Bounds on the charge gap of a C₁₂H₁₂ non-Kekulé diradical with one pentagon in the Hubbard model

The molecule is C₁₂H₁₂, with the SMILES [CH2]C(=C)C=CC1=C([CH2])C=CC1=C. Its 12 carbons, numbered in that order, have one π orbital each, and the 12 bonds are 1–2–3, 4–5–6–7–8, 9–10–11–12, 2–4, 6–11 and 7–9. The Hamiltonian is H = −t Σ hᵢⱼ + U Σ nᵢ↑nᵢ↓, where hᵢⱼ = Σσ (c†ᵢσ cⱼσ + h.c.) hops along a bond. Here t = 1 and U = 6, so energies are in units of t.

E(N) is the lowest energy of this finite lattice model with N π electrons and any spin. We bound Δ = E(13) + E(11) − 2E(12), the model's ionization energy less its electron affinity.

Bounds are rounded outwards (lower ones down, upper ones up). Differences and percentages come from the printed numbers.

The Hückel levels are −2.328, −1.843, −1.247, −1.118, −0.546, 0 (twice), 0.445, 0.893, 1.783, 1.802 and 2.158, so 12 free electrons leave an open shell, with two in the two orbitals at 0.

energy | N = 11 | N = 12 | N = 13 | second difference
free electrons | −14.164 | −14.164 | −14.164 | 0.000
least interaction energy | 0 | 0 | 6 | 6
best determinant found (upper bounds) | −4.791 | −3.588 | 1.145 | 3.530
Lanczos vector (upper bounds) | −6.366 | −4.793 | −0.442 | 2.778

The Lanczos vectors have spins 1/2, 1 and 1/2. To prove Δ > 0, lower bounds on E(11) and E(13) must add up to more than 2×(−4.793) = −9.586. For each N we minimize ⟨H⟩ over moments for which ⟨A†B⟩ is a positive semidefinite matrix and ⟨A†(Σnᵢ − N)⟩ = 0, averaging over the four permutations of the atoms that preserve H, and verify the dual solution in interval arithmetic. For N = 11 and 13 every multiplet has a member with total Sᶻ = ½, so that is fixed too. Rung 0 draws A and B from 1, cᵢσ, nᵢ, nᵢ↑nᵢ↓, cᵢ↑cᵢ↓ and the spins Sᵢ, and each later rung adds a family, all together with adjoints, spin-rotated images and i ↔ j.

rung | added | most moments | seconds | E(11) ≥ | E(12) ≥ | E(13) ≥ | Δ ≥ | Δ ≤
0 | – | 467 | 1.1 | −14.153 | −14.144 | −8.164 | −12.731 | 21.480
1 | nᵢ↓cᵢ↑ on the 12 atoms | 669 | 1.8 | −8.025 | −6.177 | −2.074 | −0.513 | 5.546
2 | Sᶻᵢcⱼ↑ + S⁻ᵢcⱼ↓ on the 12 bonds | 1387 | 8.7 | −7.197 | −5.377 | −1.245 | 1.144 | 3.946
3 | Sᶻᵢcₖ↑ + S⁻ᵢcₖ↓ on the 16 pairs i, k two bonds apart | 2992 | 55 | −6.941 | −5.053 | −0.980 | 1.665 | 3.298
4 | c†ᵢσ cⱼσ′ and cᵢσ cⱼσ′ on the 12 bonds | 3876 | 100 | −6.922 | −5.053 | −0.962 | 1.702 | 3.298

Rung 2 is the first to prove Δ > 0. By the last, 12 electrons are favoured over both 11 and 13 for every chemical potential between −4.793 + 6.922 = 2.129 and −0.962 + 4.793 = 3.831. Rung 3 shows that the determinants' 3.530 is too high. The last brackets on the three energies are 0.556, 0.260 and 0.520 wide, which makes that on Δ 1.596 wide, or 57% of the trial states' |Δ|.

Rung 3 gives these bounds when it is told less about the sector.

rung 3 with | E(11) ≥ | E(12) ≥ | E(13) ≥ | Δ ≥ | Δ ≤
no condition on Sᶻ | −6.949 | −5.053 | −0.987 | 1.650 | 3.298
only ⟨Σnᵢ⟩ = N | −6.949 | −5.053 | −0.988 | 1.649 | 3.298

These are some of the last rung's uncertified moments, with the symmetry-averaged trial states' in brackets.

moment | N = 11 | N = 12 | N = 13
⟨n₁⟩ | 0.955 (0.980) | 1.000 (1.000) | 1.038 (1.013)
⟨n₂⟩ | 0.915 (0.953) | 1.000 (1.000) | 1.070 (1.031)
⟨n₄⟩ | 0.906 (0.891) | 1.000 (1.000) | 1.083 (1.081)
⟨n₅⟩ | 0.897 (0.880) | 1.000 (1.000) | 1.090 (1.089)
⟨n₆⟩ | 0.865 (0.784) | 1.002 (1.001) | 1.145 (1.222)
⟨n₇⟩ | 0.891 (0.885) | 0.999 (0.999) | 1.117 (1.135)
⟨n₈⟩ | 0.941 (0.932) | 0.999 (0.999) | 1.055 (1.056)
Σ⟨nᵢ↑nᵢ↓⟩ | 0.502 (0.551) | 0.679 (0.661) | 1.512 (1.553)

For other values of U rung 2 gives:

U | E(11) | E(12) | E(13) | Δ ≥ | trial Δ | Δ ≤
1 | [−12.079, −11.958] | [−11.738, −11.592] | [−11.109, −10.985] | −0.004 | 0.241 | 0.533
2 | [−10.512, −10.205] | [−9.797, −9.482] | [−8.569, −8.257] | −0.117 | 0.502 | 1.132
4 | [−8.439, −7.795] | [−7.074, −6.526] | [−4.504, −3.870] | 0.109 | 1.387 | 2.483
8 | [−6.393, −5.481] | [−4.274, −3.739] | [1.574, 2.449] | 2.659 | 4.446 | 5.516
16 | [−4.909, −3.956] | [−2.271, −1.948] | [11.086, 11.996] | 10.073 | 11.936 | 12.582